Two-dimensional H⁻ in a trap: a lower bound from the local energy, built term by term

Electrons 1 and 2 move in the xy plane around a fixed nucleus of charge 1. Their distances from it are a and b, and from each other u, and ∇ acts on the coordinates of both. A harmonic trap of frequency 1.5 pulls both towards the nucleus. E is the ground-state energy. In atomic units
  H = −∇²/2 + V, with V = −1/a − 1/b + 1/u + 9a²/8 + 9b²/8.
A large variational calculation gives E ≈ −1.05356 (computed). The task is to prove a lower bound without a basis set.

Use Hylleraas's coordinates s = a + b, t = a − b and u. Let p = ab, and let c = (a² + b² − u²)/(2ab) be the cosine of the angle at the nucleus. So V = 1/u − s/p + 9s²/16 + 9t²/16, and the configurations are |t| ≤ u ≤ s. The lowest state is unique and has no nodes, so it is a function of s, t and u that is even in t. With Δ = ∇²,
  |∇s|² = 2, |∇t|² = 2, |∇u|² = 2, ∇s·∇t = 0, ∇s·∇u = s(1 − c)/u, ∇t·∇u = t(1 + c)/u, Δs = s/p, Δt = −t/p, Δu = 2/u.

The local energy of φ = exp(−S) is
  W = Hφ/φ = V + ΔS/2 − |∇S|²/2.
For any state ψ of this form, integration by parts gives ⟨ψ|H − W|ψ⟩ = ∫|∇ψ − ψ∇φ/φ|²/2 ≥ 0, so E ≥ inf W (Barta's inequality). Here S must be finite inside the region. It may have cusps, but no kink across a surface, which would add a delta function to W. W is concave in the coefficients of S, so optimizing them is a convex problem with one constraint for each configuration, and only a few constraints are active. Adding a multiple of f to S changes W at the rate Δf/2 − ∇S·∇f. It can raise the best bound by at most its coefficient times the sum of these rates, weighted by the active constraints' Lagrange multipliers. Limits are for ε → 0⁺. Where W diverges, the constraint is that its leading coefficient is not negative, and the rates are those of that coefficient. The rates use the printed coefficients. Multipliers and optimized values are only computed. The multipliers add up to 1, apart from those where W diverges, and negligible ones are left out. “Proved” means that W ≥ the bound, with its denominators cleared, was verified rigorously for all configurations by Bernstein subdivision. Proved bounds are rounded down, and the gaps and their percentages come from the bounds and E as printed.

Start with S = αs + βu + γ(a² + b²), for which
  W = (β + 1)/u + 4γ − β² + (α − 2)s/(2p) + 9s²/16 + 9t²/16 − (α + γa + γb)² − (γa − γb)² − βs(1 − c)(α + γa + γb)/u − βt(1 + c)(γa − γb)/u.
With γ = 0.1, β = −0.16 and α = 2.03, E ≥ −2.03 is proved, which leaves a gap of 0.98 to the computed E.
At the optimum, the active constraints are:
  (1) s = 0.958, t = 0.745, u = 0.745 (in line on the same side of the nucleus): multiplier 0.66
  (2) s = 1.05, t = 0, u = 1.05 (in line on opposite sides of the nucleus): multiplier 0.34
Constraint (1) lies on u = t, where
  W = (β + 1)/t + 4γ + 9s²/16 + 9t²/16 + 2(α − 2)s/(s² − t²) − (α + 0.5γ(s + t) + 0.5γ(s − t))² − (β + 0.5γ(s + t) − 0.5γ(s − t))².

Each new term comes from a scan of simple ones, with constants sized from the variational wave function. Every candidate in turn is added, with all the coefficients roughly optimized, and one is picked by how much of the gap it closes, with a penalty for a long Δf. The other candidates shown are sampled afterwards, favouring those that gain, but leaving out any that beat it or nearly tie. Pairs of the candidates shown are tried too, though some may be skipped. A pair is kept only if it looks clearly better than those tried that include the term picked and have no tiny coefficient. The search also tries dropping a term that it added earlier, or changing any constant in it. These tries are reported only when they are adopted.

Round 1. About 100 candidates are tried for a term δf, including these:
  f = t²/(3 + s)³, Δf = 4/(3 + s)³ − 2t²/(p(3 + s)³) − 3st²/(p(3 + s)⁴) + 24t²/(3 + s)⁵.
  f = ln(0.5 + s − u), Δf = −2/(u(0.5 + s − u)) + s/(p(0.5 + s − u)) − 4/(0.5 + s − u)² + 2s(1 − c)/(u(0.5 + s − u)²).
  f = ln(1 + u), Δf = 2/(u(1 + u)) − 2/(1 + u)².
  f = t²/u, Δf = −2t²(1 + 2c)/u³ + 4/u − 2t²/(up).
With all the coefficients optimized again:
  f | rates at (1), (2) | weighted sum | best δ | bound
  t²/(3 + s)³ | −0.062, 0.030 | −0.031 | −2.0 | −1.98
  ln(0.5 + s − u) | −4.6, 1.9 | −2.4 | −0.060 | −1.92
  ln(1 + u) | 0.54, −1.7 | −0.22 | −1.4 | −1.86
  t²/u | −9.4, 1.9 | −5.6 | −0.11 | −1.59
Keep t²/u, so that S = αs + βu + γ(a² + b²) + δt²/u.
With δ = −0.11, γ = 0.26, β = −0.3 and α = 1.8, E ≥ −1.62 is proved, which leaves a gap of 0.57.
At the optimum, the active constraints are:
  (1) s = 1.08, t = 0.4, u = 0.7 (70° apart as seen from the nucleus): multiplier 0.96
  (2) s = 0.43, t = 0.38, u = 0.43 (in line on opposite sides of the nucleus): multiplier 0.04
  (3) s = 1.2ε, t = ε, u = 1.2ε (both at the nucleus, in line on opposite sides of the nucleus): εW → 60α/11 + 5β/6 − 12665δ/2376 − 665/66, multiplier 0.18
Constraint (2) lies on s = u, where
  W = δt²/u³ + (β + 2δ + 1)/u + 4γ + 9t²/16 + 9u²/16 − 4δt²/(u(u² − t²)) + 2(α − 2)u/(u² − t²) − (α + β + 0.5γ(t + u) + 0.5γ(u − t) − δt²/u²)² − (0.5γ(t + u) − 0.5γ(u − t) + 2δt/u)².

Round 2. About 100 candidates are tried for a term ηf, including these:
  f = ln(2 + u), Δf = 2/(u(2 + u)) − 2/(2 + u)².
  f = u³/(1 + s)², Δf = 18u/(1 + s)² − 12su(1 − c)/(1 + s)³ − 2su³/(p(1 + s)³) + 12u³/(1 + s)⁴.
  f = t²/(3 + u²), Δf = 4/(3 + u²) − 2t²/(p(3 + u²)) − 8t²(2 + c)/(3 + u²)² + 16t²u²/(3 + u²)³.
  f = t²u/(0.3 + s)², Δf = 2t²(3 + 2c)/(u(0.3 + s)²) + 4u/(0.3 + s)² − 2t²u/(p(0.3 + s)²) + 4st²(c − 1)/(u(0.3 + s)³) − 2st²u/(p(0.3 + s)³) + 12t²u/(0.3 + s)⁴.
  f = ln(2 + s² + t²), Δf = 8(4 + s² + t²)/(2 + s² + t²)².
  f = u³/(0.3 + s)², Δf = 18u/(0.3 + s)² − 12su(1 − c)/(0.3 + s)³ − 2su³/(p(0.3 + s)³) + 12u³/(0.3 + s)⁴.
  f = ln(0.3 + u), Δf = 2/(u(0.3 + u)) − 2/(0.3 + u)².
With all the coefficients optimized again:
  f | rates at (1), (2), (3) | weighted sum | best η | bound
  ln(2 + u) | −0.19, −0.61, 0.42 | −0.13 | −1.5 | −1.46
  u³/(1 + s)² | 0.84, −0.64, 0 | 0.78 | no gain (meaning under about 1% of what is left to gain)
  t²/(3 + u²) | 0.37, −3.8, 0 | 0.20 | no gain
  t²u/(0.3 + s)² | 1.1, −16, 0 | 0.42 | no gain
  ln(2 + s² + t²) | −0.54, 2.0, 0 | −0.44 | −0.32 | −1.49
  u³/(0.3 + s)² | 2.0, −7.6, 0 | 1.6 | 0.0082 | −1.59
  ln(0.3 + u) | −1.1, −3.3, 2.8 | −0.68 | −0.12 | −1.56
Keep ln(2 + u), so that S = αs + βu + γ(a² + b²) + δt²/u + η ln(2 + u).
With η = −1.6, δ = −0.09, γ = 0.2, β = 0.27 and α = 1.86, E ≥ −1.49 is proved, which leaves a gap of 0.44.
At the optimum, the active constraints are:
  (1) s = 0.974, t = 0.578, u = 0.684 (56° apart as seen from the nucleus): multiplier 0.68
  (2) s = 1.3, t = 0, u = 1.3 (in line on opposite sides of the nucleus): multiplier 0.32
  (3) s = 1.95ε, t = ε, u = 1.95ε (both at the nucleus, in line on opposite sides of the nucleus): the coefficient of 1/ε in W, multiplier 0.88
Constraint (2) lies on s = u, t = 0, where
  W = (2α + β + 2δ − 3)/u + 4γ + 9u²/16 + η/(u(2 + u)) − η/(2 + u)² − (α + β + γu + η/(2 + u))².

Round 3. About 90 candidates are tried for a term ζf, including these:
  f = ln(0.5 + s²), Δf = 4/(0.5 + s²) + 2s²/(p(0.5 + s²)) − 8s²/(0.5 + s²)².
  f = ln(3 + s²), Δf = 4/(3 + s²) + 2s²/(p(3 + s²)) − 8s²/(3 + s²)².
  f = ln(1 + a²) + ln(1 + b²), Δf = 4/(1 + a²) − 4a²/(1 + a²)² + 4/(1 + b²) − 4b²/(1 + b²)².
  f = ln(0.3 + u²), Δf = 8/(0.3 + u²) − 8u²/(0.3 + u²)².
With all the coefficients optimized again:
  f | rates at (1), (2), (3) | weighted sum | best ζ | bound
  ln(0.5 + s²) | −1.5, −3.2, 0 | −2.0 | −0.098 | −1.32
  ln(3 + s²) | −0.12, −1.1, 0 | −0.43 | −0.27 | −1.40
  ln(1 + a²) + ln(1 + b²) | 0.090, −1.5, 0 | −0.42 | −0.35 | −1.37
  ln(0.3 + u²) | 0.79, −4.7, 0 | −0.97 | −0.065 | −1.42
Keep ln(0.5 + s²), so that S = αs + βu + γ(a² + b²) + δt²/u + η ln(2 + u) + ζ ln(0.5 + s²).
With ζ = −0.1, η = −1.8, δ = −0.116, γ = 0.25, β = 0.31 and α = 1.913, E ≥ −1.34 is proved, which leaves a gap of 0.29.
At the optimum, the active constraints are:
  (1) s = 0.652, t = 0.467, u = 0.541 (74° apart as seen from the nucleus): multiplier 0.43
  (2) s = 1.6, t = 0, u = 1.6 (in line on opposite sides of the nucleus): multiplier 0.29
  (3) s = 1.19, t = 0, u = 0.43 (42° apart as seen from the nucleus): multiplier 0.26
  (4) s = 0.34, t = 0, u = 0.19 (68° apart as seen from the nucleus): multiplier 0.02
  (5) s = ε, t = 0, u = ε (both at the nucleus, in line on opposite sides of the nucleus): εW → 2α + β + 2δ + η/2 − 3, multiplier 0.084
Constraint (3) lies on t = 0, where
  W = 2(α − 2)/s + (β + 2δ + 1)/u + 4γ + 9s²/16 + 6ζ/(0.5 + s²) − 4ζs²/(0.5 + s²)² + η/(u(2 + u)) − η/(2 + u)² − (s² − u²)(β + η/(2 + u))²/s² − (α + βu/s + γs + 2ζs/(0.5 + s²) + ηu/(s(2 + u)))².

Round 4. About 90 candidates are tried for a term κf, including these:
  f = su²/(2 + s² + t²).
  f = t²/(3 + s), Δf = 4/(3 + s) − 2t²/(p(3 + s)) − st²/(p(3 + s)²) + 4t²/(3 + s)³.
  f = 1/(5 + s + u), Δf = −2/(u(5 + s + u)²) − s/(p(5 + s + u)²) + 8/(5 + s + u)³ + 4s(1 − c)/(u(5 + s + u)³).
  f = t²/s, Δf = 4/s + 4t²/s³ − 3t²/(sp).
  f = u²/(1 + u), Δf = 8/(1 + u) − 10u/(1 + u)² + 4u²/(1 + u)³.
With all the coefficients optimized again:
  f | rates at (1), (2), (3), (4), (5) | weighted sum | best κ | bound
  su²/(2 + s² + t²) | 1.0, −3.8, 1.1, 0.78, 0 | −0.37 | −0.28 | −1.272
  t²/(3 + s) | −0.51, 0.43, 0.48, 0.60, 0 | 0.042 | no gain
  1/(5 + s + u) | −0.0693, 0.107, 0.0302, −0.187, −0.12 | −0.0047 | −1.6 | −1.319
  t²/s | −2.47, 1.25, 1.68, 5.88, 2 | 0.023 | no gain
  u²/(1 + u) | 1.1, −2.8, 1.5, 2.4, 0 | 0.099 | 0.34 | −1.311
Keep su²/(2 + s² + t²), so that S = αs + βu + γ(a² + b²) + δt²/u + η ln(2 + u) + ζ ln(0.5 + s²) + κsu²/(2 + s² + t²).
With κ = −0.3, ζ = −0.2, η = −4, δ = −0.083, γ = 0.15, β = 1.255 and α = 2.178, E ≥ −1.28 is proved, which leaves a gap of 0.23.
At the optimum, the active constraints are:
  (1) s = 0.723, t = 0.42, u = 0.504 (57° apart as seen from the nucleus): multiplier 0.31
  (2) s = 1.1, t = 0, u = 0.31 (33° apart as seen from the nucleus): multiplier 0.25
  (3) s = 1.611, t = 0, u = 1.54 (146° apart as seen from the nucleus): multiplier 0.24
  (4) s = 0.848, t = 0.725, u = 0.848 (in line on opposite sides of the nucleus): multiplier 0.2

Round 5. About 90 candidates are tried for a term νf, including these:
  f = t²/s.
  f = ln(1 + t²), Δf = 4/(1 + t²) − 2t²/(p(1 + t²)) − 8t²/(1 + t²)².
  f = ln(0.3 + u).
  f = t²/(3 + s)³.
  f = t²/(1 + s), Δf = 4/(1 + s) − 2t²/(p(1 + s)) − st²/(p(1 + s)²) + 4t²/(1 + s)³.
  f = u/(3 + s)², Δf = 2/(u(3 + s)²) − 4s(1 − c)/(u(3 + s)³) − 2su/(p(3 + s)³) + 12u/(3 + s)⁴.
With all the coefficients optimized again:
  f | rates at (1), (2), (3), (4) | weighted sum | best ν | bound
  t²/s | 1.4, 1.8, 1.2, −13 | −1.4 | −0.033 | −1.242
  ln(1 + t²) | −0.11, 2, 2, −6.7 | −0.39 | −0.031 | −1.264
  ln(0.3 + u) | 0.35, 2.4, −2.0, −2.8 | −0.33 | −0.047 | −1.264
  t²/(3 + s)³ | 0.011, 0.029, 0.020, −0.19 | −0.023 | −3.0 | −1.223
  t²/(1 + s) | 0.32, 0.95, 0.77, −5.4 | −0.56 | −0.14 | −1.218
  u/(3 + s)² | 0.092, 0.19, −0.081, −0.36 | −0.015 | −0.75 | −1.267
Keep t²/(1 + s), so that S = αs + βu + γ(a² + b²) + δt²/u + η ln(2 + u) + ζ ln(0.5 + s²) + κsu²/(2 + s² + t²) + νt²/(1 + s).
With ν = −0.14, κ = −0.4, ζ = −0.12, η = −4.5, δ = −0.075, γ = 0.247, β = 1.478 and α = 1.962, E ≥ −1.224 is proved, which leaves a gap of 0.17.

In all, S = 1.962s + 1.478u + 0.247(a² + b²) − 0.075t²/u − 4.5 ln(2 + u) − 0.12 ln(0.5 + s²) − 0.4su²/(2 + s² + t²) − 0.14t²/(1 + s)
gives E ≥ −1.224. The gap is 17% of the first one. Optimized, all the terms give −1.218, and leaving out one that was added earlier would give:
  without t²/u: −1.40
  without ln(2 + u): −1.42
  without ln(0.5 + s²): −1.38
  without su²/(2 + s² + t²): −1.32